Casimir inequalities for a spin-½ Heisenberg strip with five sites, one hexagon and one pendant spin per cell

Each cell n ∈ ℤ has spins aₙ, bₙ, cₙ, dₙ and fₙ of length ½ (ħ = 1), and

H = Σₙ [2 (aₙ·bₙ + aₙ·dₙ + dₙ·bₙ₊₁ + dₙ·fₙ) + bₙ·cₙ + cₙ·aₙ₊₁].

Bound the ground-state energy per cell, e, in exact rationals by adding angular momenta.

Bounds and percentage ranges are rounded outwards (lower ends down, upper ends up), but a fraction's decimal after ≈ is rounded to the nearest. The gap and percentages come from the printed bounds.

Averaged over n, let x = ⟨aₙ·bₙ⟩, y = ⟨aₙ·dₙ + dₙ·bₙ₊₁⟩/2, z = ⟨bₙ·cₙ + cₙ·aₙ₊₁⟩/2 and u = ⟨dₙ·fₙ⟩, so that e = 2x + 4y + 2z + 2u. A block here is two groups of spins, with one coupling inside each and one between them. The pairs in a group of total length A add up to [A(A + 1) − Σs(s + 1)]/2, and groups of lengths A ≥ B have a scalar product in [−B(A + 1), AB]. A block's lowest level, averaged over its images under the lattice's symmetries, is a linear inequality on the means, and a linear program combines these.

Single bonds give x ≥ −3/4, y ≥ −3/4, z ≥ −3/4 and u ≥ −3/4, so e ≥ −3/2 − 3 − 3/2 − 3/2 = −15/2 = −7.5.

Blocks of three spins:
- b₁·(a₁ + c₁) ≥ −½×(1 + 1), so x + z ≥ −1 (the last optimum had −3/2).
- d₁·(a₁ + b₂) ≥ −½×(1 + 1), so y ≥ −1/2 (was −3/4).
- d₁·(f₁ + b₂) ≥ −½×(1 + 1), so y + u ≥ −1 (was −3/2).
Then e = 2(x + z) + 2y + 2(y + u) ≥ −2 − 1 − 2 = −5. An optimal point is x = −1/2, y = −1/2, z = −1/2, u = −1/2.

Blocks of four spins:
- d₁·(a₁ + f₁ + b₂) ≥ −½×(3/2 + 1), so 2y + u ≥ −5/4 (was −3/2).
Then e = 2(x + z) + 2(2y + u) ≥ −2 − 5/2 = −9/2 = −4.5. An optimal point is x = −1/2, y = −1/4, z = −1/2, u = −3/4. Such blocks of five or six gain nothing in x, y, z and u alone.

All two-group blocks of up to six among seven consecutive spins (ordered a₁, b₁, c₁, d₁, f₁, a₂, …), with 21 unknowns, stay at −9/2.

From above, take products of blocks in which two groups at full length are coupled to their least total spin. The projection theorem gives the moments, and a bond between blocks has their product. Periods of 1 and 2 cells were searched.
- Single spins, repeated every two cells: point a₁, c₁, f₁, b₂, d₂ up and b₁, d₁, a₂, c₂, f₂ down. Then x = −1/4, y = −1/4, z = −1/4 and u = −1/4, so e ≤ −5/2 = −2.5.
- Pairs, repeated every cell: couple a₁ with b₁ to a singlet, so that ⟨a₁·b₁⟩ = −3/4; likewise d₁ with f₁; point c₁ up. Then x = −3/4, y = 0, z = 0 and u = −3/4, so e ≤ −3.
- Up to five spins, repeated every two cells: couple a₁ + f₁ + b₂ (spin 3/2) with d₁ to total spin 1, pointing up, so that, for example, ⟨a₁·d₁⟩ = −5/12, ⟨aᶻ₁⟩ = 5/12 and ⟨dᶻ₁⟩ = −1/4; likewise a₂ + f₂ + b₃ with d₂, pointing down; point c₁ up and c₂ down. Then x = −25/144, y = −5/12, z = −5/24 and u = −5/12, so e ≤ −235/72 ≈ −3.2639.

Numerically, locally translation-invariant density matrices on 11 spins certify e ≥ −3.978 (0.9 s for the best cluster tried), and a matrix-product state of bond dimension 32 certifies e ≤ −3.917 (1 s). The gap between the rational bounds −9/2 and −235/72 is 1.24, about 32% of |e| ≈ 3.917. By the numerical bounds, the rational lower bound's own error is 42 to 48% of that gap.

The matrix-product state has x = −0.4646, y = −0.2867, z = −0.3510 and u = −0.5697 (uncertified). Its excess over −9/2 is the sum of each inequality's slack times its multiplier:

inequality | slack | multiplier | product
x + z ≥ −1 | 0.1844 | 2 | 0.3688
2y + u ≥ −5/4 | 0.1069 | 2 | 0.2138

These products, from the rounded means, add up to 0.5826.

With coupling J on the x, y and u bonds, e = Jx + 2Jy + 2z + Ju. Other blocks then matter too:
- c₁·(b₁ + a₂) ≥ −½×(1 + 1), so z ≥ −1/2.

J | optimal x, y, z, u | e ≥
0 to 2 | −1/2, −1/4, −1/2, −3/4 | −1 − (7/4)J
2 to 4 | −3/4, −1/4, −1/4, −3/4 | −1/2 − 2J